Casimir bounds for a Heisenberg magnet on an infinite decorated chain of four sites per cell

Site i has spin sᵢ and spin vector Sᵢ (ħ = 1). H is the sum of h over all shifts of the site numbers by multiples of 4. Enclose the ground-state energy per cell, e₀, for
  (a) h = S₁·S₄ + S₁·S₅ + S₂·S₄ + S₂·S₇ + S₃·S₄ + S₃·S₅ + S₃·S₆, with spin 1/2 on sites 1 and 3; 3/2 on sites 2 and 4
  (b) h = 3S₁·S₄ + 3S₁·S₅ + 4S₂·S₄ + S₂·S₇ + S₃·S₄ + 3S₃·S₅ + 4S₃·S₆, with all spins 1/2
  (c) h = S₁·S₄ + S₁·S₅ + 2S₂·S₄ + S₂·S₇ + S₃·S₄ + 2S₃·S₅ + S₃·S₆, with all spins 3/2

Bounds are rounded outwards (lower ones down, upper ones up). Percentages come from the rounded numbers as printed.

(a) Giving each term its own lowest eigenvalue, e₀ ≥ −41/4. Larger blocks can do better, and the addition of angular momenta solves some of them. Translates of a term count as the same term.

If the spins of two groups of sites add up to p ≥ q, the scalar product of their spin vectors is at least −q(p + 1). Allowing stars (a site with some of its neighbours), write h as the sum of the left sides in
  (1/2)S₅·(S₁ + S₃ + S₈ + S₉) ≥ −(1/2)·(1/2)·4 = −1
  (1/2)S₆·(S₃ + S₈ + S₁₁) ≥ −(1/2)·(3/2)·(7/2) = −21/8
  (1/2)S₇·(S₂ + S₈ + S₉ + S₁₀) ≥ −(1/2)·(1/2)·6 = −3/2
  (1/2)S₄·(S₁ + S₂ + S₃) ≥ −21/8
The shared terms add up: (1/2)·2 = 1 for S₁·S₅; 1/2 + 1/2 = 1 for S₃·S₅, S₁·S₄, S₃·S₆, S₂·S₄, S₂·S₇, S₃·S₄. So e₀ ≥ −31/4 = −7.75. Allowing bipartite blocks (two groups with every bond between them) gains nothing.

For an upper bound, take the state, repeated every eight sites, with
  S₄ and S₁ + S₂ (spin 2) coupled to spin 1/2 down, with scalar product −9/2 and ⟨S₁ᶻ⟩ = −1/4, ⟨S₂ᶻ⟩ = −3/4, ⟨S₄ᶻ⟩ = 1/2
  S₅ + S₆ + S₇ (spin 5/2) and S₈ coupled to spin 1 up, with scalar product −21/4 and ⟨S₅ᶻ⟩ = ⟨S₇ᶻ⟩ = 7/20, ⟨S₆ᶻ⟩ = 21/20, ⟨S₈ᶻ⟩ = −3/4
  S₃ᶻ = −1/2
In a group of sites at its largest spin p, Sᵢ acts as sᵢ/p times the group's spin, and an inner bond gives sᵢsⱼ. The moments follow from a rule: if spins p and q are coupled to total spin S with Sᶻ = S, the first has the mean z component [S(S+1) + p(p+1) − q(q+1)]/(2S + 2). A bond between separate factors of the state gives ⟨Sᵢᶻ⟩⟨Sⱼᶻ⟩. Two cells give e₀ ≤ [−9/8 + (−1/4)·(7/20) − 27/8 + (−3/4)·(7/20) + (−1/2)·(1/2) + (−1/2)·(7/20) + (−1/2)·(21/20) − 21/20 + (7/20)·(−1/4) − 63/20 + (21/20)·(−1/2) − 21/20 + (7/20)·(−1/4) + (7/20)·(−3/4)]/2 = −961/160 ≤ −6.0062.

Hence −7.75 ≤ e₀ ≤ −6.0062, a gap of 29% of the trial energy's depth below the spectrum's mean (at 0).

(b) Term by term, e₀ ≥ −57/4.

Allowing stars, write h as the sum of the left sides in
  (1/2)S₅·(S₃ + S₈) ≥ −(1/2)·(1/2)·2 = −1/2
  (3/2)S₅·(S₁ + S₃ + S₈ + S₉) ≥ −(3/2)·(1/2)·3 = −9/4
  3S₆·(S₃ + S₈) ≥ −3·(1/2)·2 = −3
  S₇·(S₂ + S₈ + S₉ + S₁₀) ≥ −(1/2)·3 = −3/2
  S₄·(S₁ + S₂) ≥ −(1/2)·2 = −1
Here 1/2 + 3/2 + 1 = 3 for S₃·S₅, S₁·S₄; (3/2)·2 = 3 for S₁·S₅; 3 + 1 = 4 for S₃·S₆, S₂·S₄. So e₀ ≥ −33/4 = −8.25. Allowing bipartite blocks gains nothing.

For an upper bound, take the state, repeated every four sites, with
  S₃ + S₈ (spin 1) and S₅ + S₆ (spin 1) coupled to spin 0, with scalar product −2
This gives ⟨h⟩ = 3·(−1/2) + 4·(−1/2) + 3·(−1/2) + 4·(−1/2) = −7.

Hence −8.25 ≤ e₀ ≤ −7, a gap of 18% of the trial energy's depth below the spectrum's mean (at 0). A ring of 12 sites gives −7.262 (uncertified).

(c) Term by term, e₀ ≥ −135/4.

Allowing stars, write h as the sum of the left sides in
  2S₂·S₄ ≥ −2·(3/2)·(5/2) = −15/2
  (1/2)S₅·(S₃ + S₈) ≥ −(1/2)·(3/2)·4 = −3
  (1/2)S₅·(S₁ + S₃ + S₈ + S₉) ≥ −(1/2)·(3/2)·7 = −21/4
  S₇·(S₂ + S₈ + S₉ + S₁₀) ≥ −(3/2)·7 = −21/2
Here 1/2 + 1/2 + 1 = 2 for S₃·S₅; 1/2 + 1/2 = 1 for S₁·S₄; (1/2)·2 = 1 for S₁·S₅. So e₀ ≥ −105/4 = −26.25. Allowing bipartite blocks gains nothing.

For an upper bound, take the state, repeated every eight sites, with
  S₁ᶻ = S₂ᶻ = S₃ᶻ = S₈ᶻ = −3/2, S₄ᶻ = S₅ᶻ = S₆ᶻ = S₇ᶻ = 3/2
Two cells give e₀ ≤ [(−3/2)·(3/2) + (−3/2)·(3/2) + 2·(−3/2)·(3/2) + (−3/2)·(3/2) + (−3/2)·(3/2) + 2·(−3/2)·(3/2) + (−3/2)·(3/2) + (3/2)·(−3/2) + (3/2)·(−3/2) + 2·(3/2)·(−3/2) + (3/2)·(−3/2) + (3/2)·(−3/2) + 2·(3/2)·(−3/2) + (3/2)·(−3/2)]/2 = −81/4 = −20.25.

Hence −26.25 ≤ e₀ ≤ −20.25, a gap of 30% of the trial energy's depth below the spectrum's mean (at 0).